Casimir inequalities for a spin-(1, ½, ½, ½) Heisenberg strip with four sites and one square per cell

Each cell n ∈ ℤ has spins aₙ, bₙ, cₙ and dₙ of lengths 1, ½, ½ and ½ (ħ = 1), and

H = Σₙ [aₙ·bₙ + aₙ·cₙ + aₙ·aₙ₊₁ + bₙ·dₙ + cₙ·dₙ].

Bound the ground-state energy per cell, e, in exact rationals by adding angular momenta.

Bounds and percentage ranges are rounded outwards (lower ends down, upper ends up), but a fraction's decimal after ≈ is rounded to the nearest. The gap and percentages come from the printed bounds.

Averaged over n, let x = ⟨aₙ·bₙ + aₙ·cₙ⟩/2, y = ⟨aₙ·aₙ₊₁⟩ and z = ⟨bₙ·dₙ + cₙ·dₙ⟩/2, so that e = 2x + y + 2z. A block here is two groups of spins, with one coupling inside each and one between them. The pairs in a group of total length A add up to [A(A + 1) − Σs(s + 1)]/2, and groups of lengths A ≥ B have a scalar product in [−B(A + 1), AB]. A block's lowest level, averaged over its images under the lattice's symmetries, is a linear inequality on the means, and a linear program combines these.

Single bonds give x ≥ −1, y ≥ −2 and z ≥ −3/4, so e ≥ −2 − 2 − 3/2 = −11/2 = −5.5.

Blocks of three spins:
- b₁·(a₁ + d₁) ≥ −½×(3/2 + 1), so x + z ≥ −5/4 (the last optimum had −7/4).
- a₂·(a₁ + a₃) ≥ −1×(2 + 1), so y ≥ −3/2 (was −2).
Then e = 2(x + z) + y ≥ −5/2 − 3/2 = −4. An optimal point is x = −1, y = −3/2, z = −1/4.

Blocks of up to four spins:
- a₂·(a₁ + b₂ + a₃) ≥ −1×(5/2 + 1), so x + 2y ≥ −7/2 (was −4).
- d₁·(b₁ + c₁) ≥ −½×(1 + 1), so z ≥ −1/2.
Then e = (1/2)(x + 2y) + (3/2)(x + z) + (1/2)z ≥ −7/4 − 15/8 − 1/4 = −31/8 = −3.875. An optimal point is x = −3/4, y = −11/8, z = −1/2.

Blocks of five spins:
- a₂·(a₁ + b₂ + c₂ + a₃) ≥ −1×(3 + 1), so x + y ≥ −2 (was −17/8).
Then e = (x + y) + (x + z) + z ≥ −2 − 5/4 − 1/2 = −15/4 = −3.75. An optimal point is x = −3/4, y = −5/4, z = −1/2. Such blocks of six gain nothing in x, y and z alone.

All two-group blocks of up to six among nine consecutive spins (ordered a₁, b₁, c₁, d₁, a₂, …), with 18 unknowns, stay at −15/4.

From above, take products of blocks in which two groups at full length are coupled to their least total spin. The projection theorem gives the moments, and a bond between blocks has their product. Periods of 1 and 2 cells were searched.
- Single spins, repeated every two cells: point a₁, d₁, b₂, c₂ up and b₁, c₁, a₂, d₂ down. Then x = −1/2, y = −1 and z = −1/4, so e ≤ −5/2 = −2.5.
- Pairs: nothing lower was found.
- Up to five spins, repeated every two cells: couple a₁ + d₁ (spin 3/2) with b₁ + c₁ (spin 1) to total spin ½, pointing up, so that, for example, ⟨a₁·b₁⟩ = −5/6, ⟨b₁·d₁⟩ = −5/12, ⟨aᶻ₁⟩ = 5/9, ⟨dᶻ₁⟩ = 5/18 and ⟨bᶻ₁⟩ = −1/6; likewise a₂ + d₂ with b₂ + c₂, pointing down. Then x = −5/6, y = −25/81 and z = −5/12, so e ≤ −455/162 ≈ −2.8086.

Numerically, locally translation-invariant density matrices on 9 spins certify e ≥ −3.528 (0.9 s for the best cluster tried), and a matrix-product state of bond dimension 32 certifies e ≤ −3.402 (1 s). The gap between the rational bounds −15/4 and −455/162 is 0.941, about 28% of |e| ≈ 3.402. By the numerical bounds, the rational lower bound's own error is 23 to 37% of that gap.

The matrix-product state has x = −0.675, y = −1.109 and z = −0.471 (uncertified). Its excess over −15/4, which includes its own error, is the sum of each inequality's slack times its multiplier:

inequality | slack | multiplier | product
x + y ≥ −2 | 0.216 | 1 | 0.216
x + z ≥ −5/4 | 0.104 | 1 | 0.104
z ≥ −1/2 | 0.029 | 1 | 0.029

These products, from the rounded means, add up to 0.349.

With coupling J on the z bonds, e = 2x + y + 2Jz. The inequalities above give:

J | optimal x, y, z | e ≥
0 to 1/2 | −1, −1, −1/4 | −3 − (1/2)J
1/2 to 4 | −3/4, −5/4, −1/2 | −11/4 − J